Moment hierarchy for the spin-1/2 Heisenberg model on the bond-decorated hyperoctagon lattice

Spins 1/2 sit on the infinite hyperoctagon lattice with an extra site on every bond. Its 3D cell has ten sites (A1 to A4, B1 to B6), and B5(0,1,0) is B5 shifted by (0,1,0) cells. Each cell's twelve bonds are equivalent, with J = 1: A1–B1, A1–B5(0,1,0), A1–B6, A2–B1, A2–B2, A2–B3, A3–B2, A3–B4, A3–B5, A4–B3, A4–B4(−1,0,0), A4–B6(0,0,1).
H = Σ J Sᵢ·Sⱼ counts each bond once, with ħ = 1. Bound the ground-state energy per site, e.

Bounds and proved ranges are rounded outwards (lower ends down, upper ends up), and a tiny safety margin can shift even round values. Gaps and percentages come from the printed numbers.

Let c be the mean of ⟨S·S⟩ over the bonds. Then e = 1.2 c. Squares give a first bound. Their four-spin terms cancel by S×S = iS, and an unbonded pair is given its extreme S·S.
Let S be A1's spin, and L the sum over B1, B5(0,1,0), B6. For U = −2.5 S − 0.5 L + iS×L and V = 1.3 + S·L,
  0 ≤ U†·U + V² = 6.3775 + 8.1 S·L + L².
On average S·L = 3c and L² ≤ 3.75, so 24.3 c ≥ −10.1275.
Multiplying by 4/81 gives e ≥ −0.5002.

Any state bounds e from above. These repeat a unit along the given cell vectors, perhaps with commuting or disjoint gates on top, so that interval arithmetic can evaluate them on the infinite lattice.
optimized unit | repeated by | e ≤
ten unentangled spins | (1,0,0) (0,1,0) (0,0,1) | −0.3 + 10⁻⁶
ten spins with 12 commuting gates exp(−iθSᶻSᶻ), one a bond, in local axes | (1,0,0) (0,1,0) (0,0,1) | −0.4423
one 12-site and one 8-site cluster | (1,1,2) (1,0,0) (0,1,0) | −0.4288
two 10-site clusters joined by four 4-site gates | (1,1,0) (1,0,1) (0,1,1) | −0.4607

The matrix ⟨P†Q⟩ over any list of operators is positive semidefinite in every state. A ground state averaged over symmetries keeps its energy, so entries can be equated under translations and 24 point operations, and many vanish or coincide by spin symmetries and time reversal. Optimizing over the remaining entries, or moments, is a semidefinite program, whose dual certificate is verified in interval arithmetic. Lists are centred on A1 and B1, with 1 included, and reach is the sum of an operator's sites' distances from the centre, in bonds. For example, with A1, B1, B6 as sites 0 to 2, the matrix's real part, summed over components, includes
P \ Q | S₀ | S₁ | S₂ | iS₀×S₁ | iS₀×S₂
S₀ | 3/4 | c | c | −c | −c
S₁ | c | 3/4 | ⟨S₁·S₂⟩ | c | 0
S₂ | c | ⟨S₁·S₂⟩ | 3/4 | 0 | c
iS₀×S₁ | −c | c | 0 | 3/8 − (1/2)c | (1/2)⟨S₁·S₂⟩
iS₀×S₂ | −c | 0 | c | (1/2)⟨S₁·S₂⟩ | 3/8 − (1/2)c

rung | operators added (how many at each centre) | moments | e ≥ | relative gap to −0.4607 | seconds
1 | Sᵢ to reach 1 (4+3) | 3 | −0.9001 | 95% | <0.1
2 | Sᵢ to reach 8 (91+91) | 171 | −0.9001 | 95% | 0.1
3 | Sᵢ·Sⱼ on bonds to reach 13 (66+58) | 300 | −0.6292 | 37% | 0.2
4 | Sᵢ×Sⱼ on bonds to reach 13 (66+58) | 558 | −0.4979 | 8.1% | 0.8
5 | rank-2 SᵢSⱼ on bonds to reach 13 (66+58) | 558 | −0.4979 | 8.1% | 1
6 | products of spins two steps apart to reach 6 (63+57) | 1028 | −0.4865 | 5.6% | 2
7 | three-spin products to reach 5 (24+28) | 1327 | −0.4748 | 3.1% | 3
8 | Sᵢ·Sⱼ on bonds to reach 15 (90+90); Sᵢ×Sⱼ on bonds to reach 15 (90+90); rank-2 SᵢSⱼ on bonds to reach 15 (90+90); products of spins two steps apart to reach 14 (333+309); three-spin products to reach 12 (132+124) | 4407 | −0.4744 | 3.0% | 53
Rank 2 is the symmetric traceless part of the tensor product, and pairs two steps apart get all three products. Three-spin products live on connected triples, as Sᵢ(Sⱼ·Sₖ) and Sᵢ·(Sⱼ×Sₖ). The levels of a three-arm star require 3c ≥ −1.25, but rungs 1, 2 and 3 have −2.250, −2.250 and −1.573. Rung 4 has −1.245.

Starting from rung 7's −0.4748, each group of operators is either dropped or extended by one shell, and the extensions' gains were used to choose rung 8:
operators | e ≥ if dropped | next reach (how many) | moments | e ≥ if extended
Sᵢ | −0.4774 | not run | – | –
Sᵢ·Sⱼ on bonds | −0.4749 | 15 (90+90) | 1431 | −0.4748
Sᵢ×Sⱼ on bonds | −0.4816 | 15 (90+90) | 1534 | −0.4748
rank-2 SᵢSⱼ on bonds | −0.4748 | 15 (90+90) | 1638 | −0.4748
products of spins two steps apart | −0.4760 | 8 (99+93) | 1548 | −0.4747
three-spin products | −0.4865 | 6 (48+44) | 1513 | −0.4746
Dropping three-spin products costs most, 0.0117 or 83% of that rung's gap. Adding Sᵢ·Sⱼ on bonds gained 0.2709 at first, but only 0.0001 of that is lost by dropping them now.

Rung 8 raises the −0.5002 worked out above to −0.4744, with a separate certificate that isn't printed. So −0.4744 ≤ e ≤ −0.4607, which is 0.1607 to 0.1744 below the unentangled state's −0.3. Quantum Monte Carlo on 640 sites at temperature 1/40 gives an uncertified −0.4645 ± 0.0001, 72% of the way from the lower bound to the upper. Minimizing and maximizing a mean under rung 7 and e ≤ −0.4607 bounds it too.
symmetry-averaged mean | rung 8, uncertified | proved range
S·S on A1–A2 (2 steps) | 0.163 | 0.090 to 0.212
S·S on A1–B2 (3 steps) | −0.151 | −0.224 to −0.051
S·S on A1–A3 (4 steps) | 0.113 | −0.023 to 0.209

At other values of the spin S, rung 7 and a state with commuting gates, its repeating unit and angles chosen afresh for each row, give these bounds, beside the rung's uncertified means, all divided by S²:
S | e/S² ≥ | e/S² ≤ | relative gap | c | S·S on A1–A2
1 | −1.5423 | −1.4625 | 5.5% | −1.29 | 0.76
3/2 | −1.4225 | −1.3702 | 3.8% | −1.19 | 0.83
2 | −1.3644 | −1.3258 | 2.9% | −1.14 | 0.87
5/2 | −1.3302 | −1.2997 | 2.3% | −1.11 | 0.89
3 | −1.3078 | −1.2826 | 2.0% | −1.09 | 0.91